The Hartree–Fock weight in HNP⁻, from energy moments

HNP⁻ lies in the yz plane, with z pointing from N to P and H on the +y side. It has N–H = 1.04 Å, N–P = 1.66 Å and ∠HNP = 108°. Ĥ is the Coulomb Hamiltonian of 8 electrons (16 more are frozen) in 8 orbitals: 8a′² 9a′² 2a″² 10a′² of Hartree–Fock (RHF) in aug-cc-pVDZ, and the span of their 4 most occupied MP2 natural virtuals. Its rounded integrals define a finite-basis problem, not the continuum one. Energies are in mEh, with totals counted from E(RHF) = −395.712 Eh. The Fock levels are 8a′ −322 (55% on N), 9a′ −220 (55% on N), 2a″ −179 (68% on N), 10a′ −34 (88% on P), 3a″ 376 (60% on P), 11a′ 570, 12a′ 633 (61% on P) and 13a′ 869. Percentages are uncertified weights of orbitals on atoms and, below, of vectors in excitations i → a of the RHF determinant (only the largest are listed).

ψ is the lowest of 924 ¹A′ states (in Cs), with energy E₀. Bound w = |⟨Φ|ψ⟩|², for the RHF determinant Φ, from its Lanczos coefficients a_k (diagonal) and b_k, which encode its energy moments, and a sharp floor under the second level. Bounds are rounded outwards. Widths are taken from the printed bounds; other table entries, intermediate steps and diagnostics use unrounded values.

As exceptions, (V/D)², the share of the variance and the share of the slack come from the printed numbers.

The second ¹A′ level (69% 10a′² → 3a″²), rounded down, is β = 229. A verified Cholesky factorization of Ĥ − β plus a rank-one term proves that only ψ lies below it (this step needs the whole matrix, and is not timed below). So w is Φ's whole weight below 229. These are the heaviest excitations in ψ, each with the norm V and mean energy D of its part of ĤΦ, and the first-order weight (V/D)² (all uncertified):
excitation | coupling V | energy D | (V/D)² | weight in ψ
2a″² → 3a″² | 129 | 579 | 0.050 | 0.025
9a′ 2a″ → 3a″ 12a′ | 124 | 989 | 0.016 | 0.0066
10a′² → 11a′² | 53 | 768 | 0.0048 | 0.0039
8a′ 2a″ → 3a″ 13a′ | 109 | 1317 | 0.0068 | 0.0030
2a″ 10a′ → 3a″ 13a′ | 78 | 1051 | 0.0055 | 0.0022

Their V² make up 46% of the variance, b₁² = 339.11². With a₁ = 0, Cantelli's inequality gives w ≥ 229²/(229² + 339.11²) ≈ 0.313. Next, a₂ = 1548.68, so the Ritz values are 774.34 ∓ √(774.34² + 339.11²) = −71.00 and 1619.68. As E₀ is below the first, averaging (Ĥ − 1619.68)² in Φ gives w ≤ (339.11² + 1619.68²)/1690.68² ≈ 0.959 (Gauss). For the other side, the pivots of the Lanczos matrix minus β start from d₁ = −229, with d₂ = 1548.68 − 229 + 339.11²/229 = 1821.8. Closing the chain with a* = β + b₂²/d₂ = 229 + 644.03²/1821.8 = 456.7 makes β an eigenvalue, with the levels −120.9, 229 and 1897.2 (Gauss–Radau) and the lowest eigenvector (1, −0.3564, 0.3975). No spectrum with these moments has less weight below β (Chebyshev–Markov–Stieltjes), so w ≥ 1/(1 + 0.3564² + 0.3975²) ≈ 0.778.

Repeating this for 9 steps (7 ms to find a_k and b_k), the lowest levels also enclose E₀ (Lehmann, Ritz). The last column uses the uncertified w = 0.93218:
k | a_k | b_k | d_k | a* | E₀ ≥ | E₀ ≤ | w ≥ | w ≤ | width/(1 − w)
1 | 0 | 339 | −229 | −273 | −502.2 | 0 | 0.313 | 1 | 10
2 | 1549 | 644 | 1822 | 457 | −120.9 | −70.9 | 0.778 | 0.959 | 2.7
3 | 2244 | 1016 | 1788 | 807 | −89.4 | −79.3 | 0.895 | 0.945 | 0.74
4 | 2083 | 1061 | 1276 | 1111 | −84.9 | −81.7 | 0.918 | 0.938 | 0.29
5 | 2727 | 1062 | 1616 | 927 | −83.38 | −82.54 | 0.9280 | 0.9343 | 0.093
6 | 2292 | 1129 | 1365 | 1163 | −83.04 | −82.76 | 0.9306 | 0.9331 | 0.037
7 | 2710 | 1041 | 1547 | 929 | −82.909 | −82.834 | 0.93176 | 0.93252 | 0.011
8 | 2246 | 1167 | 1317 | 1263 | −82.881 | −82.855 | 0.93205 | 0.93235 | 0.0044
9 | 2324 | 1141 | 1060 | 1458 | −82.8739 | −82.8642 | 0.93213 | 0.93226 | 0.0019

At k = 3, 74% of the slack is in the lower bound, whose spectrum puts 0.061 at 229. The true second level has 0.00036, and the heaviest excited levels have 0.0087 at 478 (51% 2a″² → 3a″²), 0.0020 at 529 (35% 8a′ 10a′ → 3a″²) and 0.0014 at 1160 (16% 8a′ 9a′² → 3a″² 12a′), uncertified. Lowering β to 73 or −20 would leave w ≥ 0.794 or 0.438. Knowing E₀ = −82.87 would give Eckart's w ≥ 229/311.87 ≈ 0.734, and Gordon's w ≤ 1/(1 + (82.87/339.11)²) ≈ 0.944, and then [0.908, 0.937] at k = 2, [0.9263, 0.9333] at k = 3 and [0.9304, 0.9326] at k = 4.

Varying N–P, with new orbitals each time:
N–P | b₁ | a₂ | b₂ | β | w ≥ (Cantelli) | w at k = 2 | w later | heaviest excitation
1.40 Å | 300 | 1503 | 596 | 256 | 0.421 | [0.834, 0.965] | [0.9413, 0.9460] at k = 5 | 1.5% 2a″² → 3a″²
1.66 Å | 339 | 1549 | 644 | 229 | 0.313 | [0.778, 0.959] | [0.9306, 0.9331] at k = 6 | 2.5% 2a″² → 3a″²
1.90 Å | 375 | 1520 | 690 | 159 | 0.152 | [0.644, 0.949] | [0.9052, 0.9079] at k = 7 | 3.8% 2a″² → 3a″²
2.20 Å | 394 | 1422 | 723 | 49 | 0.015 | [0.347, 0.938] | [0.8589, 0.8627] at k = 9 | 4.3% 2a″² → 3a″²
2.70 Å | 411 | 1253 | 776 | −95 | none | [0.003, 0.919] | [0.7117, 0.7150] at k = 14 | 14% 2a″² → 3a″²

So w falls at each step from 1.40 Å to 2.70 Å.